Ising network of seven spins with a mode that reaches two spins

With Pauli matrices X, Y, Z, and no cut-off on the quanta, whose energy is the unit,
H = h + a†a + gV(a + a†), g = 0.6,
h = 0.25(X₁ + X₂ + X₃ + X₄ + X₅ + X₆ + X₇) − 0.5(Z₁Z₂ + Z₂Z₃ + Z₂Z₅ + Z₃Z₄ + Z₃Z₆ + Z₄Z₅ + Z₄Z₇ + Z₅Z₆),
V = X₁ + X₂.
Enclose the lowest energy E.

Bounds are rounded outwards (lower ones down, upper ones up). Gaps come from the printed numbers.

h has the lowest level −4.2362. With |A|² = A†A, dropping |a + gV|² leaves h − 0.36V² ≥ −5.265, where
V² = 2 + 2X₁X₂.
The bound ignores the commutators
C = [h, V] = −i(Y₁Z₂ + Z₁Y₂ + Y₂Z₃ + Y₂Z₅),
D = [V, C] = −4(Y₁Y₂ − Z₁Z₂) + 2(Z₂Z₃ + Z₂Z₅),
C†C = 4 + 2(X₁X₂ + Z₁Z₃ + Z₁Z₅ + Z₃Z₅).

Eigenstates have ⟨[H, Va]⟩ = ⟨(C − V)a − gV²⟩ = 0. Adding cg times this and its adjoint turns the square into |a + g(1 − c)V − gcC|², and leaves h − g²[(1 + c²)V² − c(1 − c)D + c²C†C]. Its lowest level, a lower bound on E for any c, is at least −5.146 at c = 0.05, −5.075 at 0.1, −5.051 at 0.15, −5.072 at 0.2 and −5.132 at 0.25 (near the best of eleven values tried, 50 ms in all). For c = 0.15 the operator is
h − 0.3681V² + 0.0459D − 0.0081C†C = −0.7686 + 0.25(X₁ + X₂ + X₃ + X₄ + X₅ + X₆ + X₇) − 0.7524X₁X₂ − 0.1836Y₁Y₂ − 0.3164Z₁Z₂ − 0.0162(Z₁Z₃ + Z₁Z₅ + Z₃Z₅) − 0.4082(Z₂Z₃ + Z₂Z₅) − 0.5(Z₃Z₄ + Z₃Z₆ + Z₄Z₅ + Z₄Z₇ + Z₅Z₆).

The adiabatic bound works with the coordinate q = (a + a†)/2 instead. The zero-point energy of an oscillator of frequency κ gives a†a ≥ (1 − κ²)q² − (1 − κ)/2, and what is left can be minimized at each q. The lowest level of h + 1.2qV is concave in q, so it lies above its chords, and its slope is at most 2.4 in size. At q = −1.4, −1.2, …, 1.4 it is at least −5.897, −5.479, −5.084, −4.726, −4.428, −4.224, −4.155, −4.237, −4.449, −4.754, −5.115, −5.513, −5.933, −6.367, −6.812. With κ = 0.2 the worst piece is −3.763 − 2.17q + 0.96q² − 0.4, at q ≈ 1.130, so E ≥ −5.390. A finer and wider grid gives −5.388 at κ = 0.2, and a coherent state at q = 1.1 gives E ≤ −4.937.

Ritz gives −4.611 with 1 quantum, −4.813 with 2, −4.958 with 4 and −4.980552 with 8. From below, E ≥ x if every 128×128 pivot Fₙ = h + n − x − (n + 1)g²VFₙ₊₁⁻¹V is positive, where a completed square shows Fₙ ≥ n/2 for large n. With that and Ritz at 20 quanta, E is in [−4.9806001, −4.9806000] (0.3 s). Relative to the shift from h's level (≈ 0.744) the gaps are 38% (square), 9.5% (commutator) and 55% (adiabatic).

uncertified means | h | V² | D | C†C
lowest level at c = 0 | −4.07 | 3.32 | 7.95 | 9.67
at c = 0.15 | −3.96 | 3.44 | 5.40 | 8.92
Ritz state, with ⟨a†a⟩ ≈ 1.1 | −3.82 | 3.54 | 3.91 | 8.41

As g varies, with the lower bounds on the left:
g | square | commutator (c) | adiabatic (κ) | E | coherent state
0.15 | −4.288 | −4.271 (0.2) | −4.363 (0.85) | [−4.262, −4.261] | −4.246
0.3 | −4.454 | −4.387 (0.2) | −4.562 (0.6) | [−4.350, −4.349] | −4.295
0.45 | −4.768 | −4.625 (0.2) | −4.879 (0.35) | [−4.557, −4.556] | −4.484
0.6 | −5.265 | −5.051 (0.15) | −5.388 (0.2) | [−4.981, −4.980] | −4.937
0.9 | −6.879 | −6.646 (0.1) | −7.057 (0.1) | [−6.587, −6.586] | −6.573
1.2 | −9.301 | −9.065 (0.05) | −9.520 (0.05) | [−9.035, −9.034] | −9.030